Is there a bond in the 5gφg state of an electron and the charges 0.5 and 0.5?

An electron in ℝ³ has H = −½Δ − 0.5/r_A − 0.5/r_B in atomic units, with A and B fixed R apart. In ξ = (r_A+r_B)/R and η = (r_B−r_A)/R, the level that becomes 5g in the united atom, 5gφg, has axial angular momentum m = 3, no node in ξ and one node in η. With its energy E(R), does W = E + 0.25/R have a well, or dip under its limit at infinite R?

Bounds are rounded outwards (lower ones down, upper ones up), with the well's depth and R²E rounded down, and distances after "good to" up. The percentage comes from the printed numbers.

At large R, 5gφg becomes the antisymmetric pair of n = 4 parabolic states with n₁ = 0, n₂ = 0, at −1/128. There W ≈ −1/128 − 1/(4R) + 240/R³ (uncertified), which attracts at long range through the charges 0.5 and −0.5 of the fragments.

With E = −2p²/R², 2r_Ar_B(H−E) is the sum of X = −∂(ξ²−1)∂ + 9/(ξ²−1) + p²(ξ²−1) − Rξ on ξ > 1 and Y = −∂(1−η²)∂ + 9/(1−η²) + p²(1−η²) on |η| < 1. X's lowest eigenvalue α and Y's second β grow with p and cancel at the level, so 5gφg lies above a trial energy exactly when α + β > 0 there. On Laguerre and Legendre series, X and Y are diagonal plus a sum of squares. Dropping the squares beyond a cut gives exact floors under α and β, and zeroing the coefficients beyond it gives ceilings.
An uncertified scan of the curve suggests three distances, and their energies the trial value W = −0.01105, where p² = 0.125R + 0.005525R²:
R = 40, p² ≈ 13.840: α ≥ −29.4 and β ≥ 29.7, so α + β ≥ 0.3.
R = 50, p² ≈ 20.063: α ≤ −34.1 and β ≤ 34.0, so α + β ≤ −0.1.
R = 60, p² ≈ 27.390: α ≥ −38.67 and β ≥ 38.72, so α + β ≥ 0.05.
So W is under −0.01105 at 50 but above it at 40 and 60, and has a minimum between. Shorter cuts at N Laguerre and L Legendre terms of the right parity show how many that takes:
N | L | W(40) ≥ | W(50) ≤ | W(60) ≥ | well? | time
2 | 2 | −0.011085 | −0.011060 | −0.011905 | undecided | 7 ms
3 | 3 | −0.010853 | −0.011098 | −0.011038 | yes | 7 ms
4 | 4 | −0.010851 | −0.011099 | −0.011033 | yes | 7 ms

Closer triples narrow it. W(52) is at least 3.3×10⁻⁶ under W(50) and 6.5×10⁻⁶ under W(54). W(51.6) is at least 6.4×10⁻⁸ under W(51.4) and 3.8×10⁻⁸ under W(51.8). So a minimum lies within 0.2 of 51.6, where W ≤ −0.011102.

Here are more enclosures along 5gφg. The kinetic energy T, and W's slope, which the virial theorem gives as −(W+T)/R from unrounded values, are uncertified.
R | E | W + 1/128 | T | slope
31 | [−0.01805, −0.01804] | [−0.00218, −0.00216] | 0.0148 | −0.00016
41 | [−0.01700, −0.01699] | [−0.00309, −0.00307] | 0.0128 | −4.5×10⁻⁵
52 | [−0.01592, −0.01591] | [−0.00330, −0.00328] | 0.0111 | 9×10⁻⁷
65 | [−0.01480, −0.01479] | [−0.00315, −0.00313] | 0.00968 | 1.9×10⁻⁵
83 | [−0.01356, −0.01355] | [−0.00274, −0.00272] | 0.00861 | 2.3×10⁻⁵
130 | [−0.01160, −0.01159] | [−0.00187, −0.00185] | 0.00792 | 1.3×10⁻⁵
200 | [−0.01030, −0.01029] | [−0.00124, −0.00122] | 0.00785 | 6.0×10⁻⁶

To cover the gaps between these points, note that the product RE falls as R grows, with slope −T. So a floor under E at R keeps W ≥ −0.014 inwards as far as (RE + 0.25)/(−0.014):
E(200) ≥ −0.0103 gives RW ≥ −1.81, good to 130.
E(130) ≥ −0.0116 gives RW ≥ −1.258, good to 90.
E(90) ≥ −0.0132 gives RW ≥ −0.938, good to 67.
E(67) ≥ −0.0147 gives RW ≥ −0.7349, good to 53.
E(53) ≥ −0.0159 gives RW ≥ −0.5927, good to 43.
E(43) ≥ −0.0168 gives RW ≥ −0.4724, good to 33.8.
E(33.8) ≥ −0.0178 gives RW ≥ −0.35164, good to 25.2.
E(25.2) ≥ −0.0187 gives RW ≥ −0.22124, good to 15.9.
E(15.9) ≥ −0.0195 gives RW ≥ −0.06005, good to 5.
E(5) ≥ −0.02 gives RW ≥ 0.15, good to 0.
That is 10 steps. W ≥ −0.0117 takes 24 steps (0.2 s). W ≥ −0.0112 takes 62 steps (0.3 s).

As the lowest level of its symmetry, 5gφg also has a concave R²E, since in lengths scaled by R it is the minimum of expectation values that are linear in R. So its chords are floors. W ≥ −0.0117 takes 7 chords, among them (coefficients rounded)
20 to 30: R²E from −7.65 to −16.34, so W ≥ 9.73/R² − 0.619/R ≥ −0.00983
30 to 50: R²E from −16.34 to −40.25, so W ≥ 19.525/R² − 0.9455/R ≥ −0.01145
50 to 70: R²E from −40.25 to −70.63, so W ≥ 35.7/R² − 1.269/R ≥ −0.01128
70 to 100: R²E from −70.63 to −126.7, so W ≥ 60.2/R² − 1.619/R ≥ −0.01089
100 to 200: R²E from −126.7 to −411.64, so W ≥ 158.24/R² − 2.5994/R ≥ −0.01068
The closer floor −0.01111 takes 12 chords.

So the least W for R ≤ 200 is in [−0.01111, −0.011102], a gap of 0.24% of the depth 0.00328 that comes next. 5gφg is bound by at least 0.00328 hartree (0.089 eV) against −1/128. Multiplying both charges by t, at R/t, multiplies E by t² and the repulsion by t³, so it stays bound for t < 1 + 0.00328×51.6/0.25, which is at least 1.67.